The 3dπ level of LiHe⁴⁺ at R = 5 bohr

An electron in ℝ³ has H = −½Δ − 3/r_A − 2/r_B in atomic units, with A and B fixed 5 apart. In ξ = (r_A+r_B)/5 and η = (r_B−r_A)/5, 3dπ has axial angular momentum m = 1, no node in ξ and one node in η. We enclose the 3dπ eigenvalue E.

Bounds are rounded outwards (lower ones down, upper ones up). Gaps and percentages come from the printed numbers, unless stated otherwise.

At R = 0 the level is the 3d state of charge 5, at −25/18. 2pπ and 3dπ never cross, so at large R they end at −9/8 (n = 2 on A) and −1/2 (n = 2 on B) (in a tie B's state is lower, as it feels the larger neighbour), 3dπ with parabolic numbers n₁ = 0, n₂ = 0.

With E = −(2/25)p², 2r_Ar_B(H−E) splits into
X = −∂(ξ²−1)∂ + 1/(ξ²−1) + p²(ξ²−1) − 25ξ on ξ > 1 and Y = −∂(1−η²)∂ + 1/(1−η²) + p²(1−η²) − 5η on |η| < 1.
Let α be X's lowest eigenvalue, and β Y's second. Both grow with p, and they cancel at the p of 3dπ. So any p and λ with α ≥ λ ≥ −β prove E ≥ −(2/25)p², and the reverse inequalities prove the reverse.

For a lower bound take p = 3.74 and λ = −15.3, and put ν = 25/2p = 625/187 and x = 7.48(ξ−1). Expand in Laguerre functions, f = √x e^(−x/2) Σ cₖLₖ⁽¹⁾(x), whose squared norms go as the binomials C(k+1,1). X is the diagonal 14.96(k+1) − ν(ν−1) − 25, plus D†D with D = x d/dx + x/2 − 438/187, minus 3.74/(x+14.96). D†D is a sum of squares that link neighbouring k. The last term is −1/4 plus more squares, since f²x/(x+14.96) is the minimum of (f−d)² + xd²/14.96 over a second series d with coefficients dₖ. Dropping the squares that reach k ≥ 2 can only lower X + 15.3. It leaves a diagonal tail ≥ 27.1 and this form, exact in the proof and rounded here:
−2.818c₀² + 24.28c₁² + (1.842c₀ + 2c₁)² + 0.25(c₀ − d₀)² + 0.5(c₁ − d₁)² + 0.03342(d₀ − d₁)².
Gaussian elimination, here and below on the exact form, gives the pivots 0.283 (d₀), 0.605 (c₀), 0.528 (d₁), 6.15 (c₁). Each negative one counts an eigenvalue under λ, and with no negative pivot, α ≥ −15.3.

On series Σ (2l+1)uₗPₗ⁽¹⁾(η) of associated Legendre functions, Y − 15.3 has the form Σ C(l+1,2)[(2l+1)(l²+l−20.3)uₗ² + 5(l+2)(uₗ−uₗ₊₁)² + 13.9876(l+2)(l+3)(uₗ−uₗ₊₂)²/(2l+3)]. Dropping the squares that reach l ≥ 8 leaves a tail ≥ 51.7 and this symmetric 7×7 band matrix:
l | diagonal | to l+1 | to l+2 | pivot
1 | −6.330 | −15 | −33.57 | −6.33
2 | −19.61 | −60 | −119.9 | 15.9
3 | 174.7 | −150 | −279.8 | 329
4 | 1077 | −300 | −534.1 | 175
5 | 3609 | −525 | −903.8 | 2849
6 | 7823 | −840 | – | 5459
7 | 16738 | – | – | 16142
With one negative pivot, β ≥ 15.3 and E ≥ −(2/25)(3.74)² ≥ −1.120.

For an upper bound keep every square, but set the coefficients with k ≥ 2 or l ≥ 8 to zero, which can only raise α and β. At p = 3.71, λ = −15.3 and ν = 1250/371, X + 15.3 gives
−3.093c₀² + 23.49c₁² + (1.869c₀ + 2c₁)² + 2(0.8693c₁)² + 0.25(c₀ − d₀)² + 0.5(c₁ − d₁)² + 0.03369(d₀ − d₁)² + 0.1011d₁²,
which is about −1.8 at (d₀, c₀, d₁, c₁) = (6, 7, 0, −1), so α < −15.3. Y − 15.3 gives Σ C(l+1,2)[(2l+1)(l²+l−20.3)uₗ² + 5(l+2)(uₗ−uₗ₊₁)² + 13.7641(l+2)(l+3)(uₗ−uₗ₊₂)²/(2l+3)]:
l | diagonal | to l+1 | to l+2 | pivot
1 | −6.866 | −15 | −33.03 | −6.87
2 | −21.52 | −60 | −118.0 | 11.2
3 | 169.7 | −150 | −275.3 | 315
4 | 1067 | −300 | −525.5 | −173
5 | 3590 | −525 | −889.4 | 3942
6 | 9202 | −840 | – | 10751
7 | 20024 | – | – | 19772
With 2 negative pivots, β < 15.3 and E < −1.101.

Keeping N Laguerre and L Legendre terms, and tuning p, gives these bounds on E. The spreads are the distances between the two bounds on α, and on β, at the true p.
N | L | α spread | β spread | lower | upper | gap/(−E) | time
0 | 0 | – | – | −3.39 | none | – | 6 ms
2 | 3 | 0.02 | 6 | −1.71 | −1.08 | 57% | 10 ms
2 | 5 | 0.02 | 0.4 | −1.131 | −1.107 | 2.2% | 9 ms
2 | 7 | 0.02 | 0.003 | −1.1096 | −1.1080 | 0.14% | 10 ms
3 | 9 | 3×10⁻⁶ | 9×10⁻⁶ | −1.10832269 | −1.10832205 | 5.8×10⁻⁵% | 9 ms
4 | 11 | 1×10⁻⁸ | 1×10⁻⁸ | −1.1083220991 | −1.1083220976 | 1.4×10⁻⁷% | 10 ms
The first row, with no squares, solves 4p + 12.5/p − 156.25/p² = 24.25. With long cuts but one whole group of squares omitted, the bound is −2.32 without p²(1−η²) (109% too low), −1.60 without 5(1−η) (44% too low), −1.25 without D†D (13% too low) and −1.1102 without the differences of the dₖ (0.17% too low).

Uncertified, the eigenfunctions of X and Y for 3dπ have ⟨ξ⟩ = 1.345, ⟨ξ²⟩ = 1.864, ⟨η⟩ = −0.407 and ⟨η²⟩ = 0.374. So ⟨1/r_A⟩ = (2/5)(1.345 − 0.407)/(1.864 − 0.374) = 0.252, ⟨1/r_B⟩ = (2/5)(1.345 + 0.407)/(1.864 − 0.374) = 0.470. Their unrounded values give ⟨−½Δ⟩ = 0.587 and, by the virial theorem, dE/dR = 0.10.

Going through the united atom's n = 3 shell, cuts that reach a gap of 0.01% before rounding give:
level | ξ, η nodes | p | N | L | E
3sσ | 2, 0 | 3.1 | 4 | 7 | [−0.75385, −0.75381]
3pσ | 1, 1 | 3.5 | 4 | 8 | [−0.97796, −0.97795]
3pπ | 1, 0 | 3.2 | 4 | 7 | [−0.80216, −0.80214]
3dσ | 0, 2 | 4.5 | 3 | 10 | [−1.6349, −1.6348]
3dπ | 0, 1 | 3.7 | 3 | 8 | [−1.1084, −1.1083]
3dδ | 0, 0 | 3.3 | 3 | 7 | [−0.87344, −0.87343]
This proves 3dσ < 3dπ < 3pσ < 3dδ < 3pπ < 3sσ.